Casimir inequalities for a spin-(½, 1, 1, ½) Heisenberg strip with four sites and one hexagon per cell

Each cell n ∈ ℤ has spins aₙ, bₙ, cₙ and dₙ of lengths ½, 1, 1 and ½ (ħ = 1), and

H = Σₙ [aₙ·bₙ + cₙ·aₙ₊₁ + aₙ·aₙ₊₁ + bₙ·dₙ + dₙ·cₙ₊₁].

Bound the ground-state energy per cell, e, in exact rationals by adding angular momenta.

Bounds and percentage ranges are rounded outwards (lower ends down, upper ends up). The gap and percentages come from the printed bounds.

Averaged over n, let x = ⟨aₙ·bₙ + cₙ·aₙ₊₁⟩/2, y = ⟨aₙ·aₙ₊₁⟩ and z = ⟨bₙ·dₙ + dₙ·cₙ₊₁⟩/2, so that e = 2x + y + 2z. A block here is two groups of spins, with one coupling inside each and one between them. The pairs in a group of total length A add up to [A(A + 1) − Σs(s + 1)]/2, and groups of lengths A ≥ B have a scalar product in [−B(A + 1), AB]. A block's lowest level, averaged over its images under the lattice's symmetries, is a linear inequality on the means, and a linear program combines these.

Single bonds give x ≥ −1, y ≥ −3/4 and z ≥ −1, so e ≥ −2 − 3/4 − 2 = −19/4 = −4.75.

Blocks of three spins:
- a₂·(c₁ + b₂) ≥ −½×(2 + 1), so x ≥ −3/4 (the last optimum had −1).
- a₁·(b₁ + a₂) ≥ −½×(3/2 + 1), so x + y ≥ −5/4 (was −7/4).
- d₁·(b₁ + c₂) ≥ −½×(2 + 1), so z ≥ −3/4 (was −1).
Then e = x + (x + y) + 2z ≥ −3/4 − 5/4 − 3/2 = −7/2 = −3.5. An optimal point is x = −3/4, y = −1/2, z = −3/4.

Blocks of four spins:
- a₂·(a₁ + c₁ + b₂) ≥ −½×(5/2 + 1), so 2x + y ≥ −7/4 (was −2).
Then e = (2x + y) + 2z ≥ −7/4 − 3/2 = −13/4 = −3.25. An optimal point is x = −2/3, y = −5/12, z = −3/4. Such blocks of five or six gain nothing in x, y and z alone.

All two-group blocks of up to six among nine consecutive spins (ordered a₁, b₁, c₁, d₁, a₂, …), with 21 unknowns, stay at −13/4.

From above, take products of blocks in which two groups at full length are coupled to their least total spin. The projection theorem gives the moments, and a bond between blocks has their product. Periods of 1 and 2 cells were searched.
- Single spins, repeated every two cells: point a₁, c₁, d₁, b₂ up and b₁, a₂, c₂, d₂ down. Then x = −1/2, y = −1/4 and z = −1/2, so e ≤ −9/4 = −2.25.
- Pairs: nothing lower was found.
- Up to five spins, repeated every two cells: couple b₁ + c₂ (spin 2) with d₁ to total spin 3/2, pointing down, so that, for example, ⟨b₁·d₁⟩ = −3/4, ⟨bᶻ₁⟩ = −9/10 and ⟨dᶻ₁⟩ = 3/10; likewise b₂ + c₃ with d₂, pointing up; point a₁ up and a₂ down. Then x = −9/20, y = −1/4 and z = −3/4, so e ≤ −53/20 = −2.65.

Numerically, locally translation-invariant density matrices on 9 spins certify e ≥ −3.167 (3 s for the best cluster tried), and a matrix-product state of bond dimension 32 certifies e ≤ −3.073 (2 s). The gap between the rational bounds −13/4 and −53/20 is 0.600, about 20% of |e| ≈ 3.073. By the numerical bounds, the rational lower bound's own error is 13 to 30% of that gap.

The matrix-product state has x = −0.690, y = −0.228 and z = −0.733 (uncertified). Its excess over −13/4, which includes its own error, is the sum of each inequality's slack times its multiplier:

inequality | slack | multiplier | product
2x + y ≥ −7/4 | 0.142 | 1 | 0.142
z ≥ −3/4 | 0.017 | 2 | 0.034

These products, from the rounded means, add up to 0.176.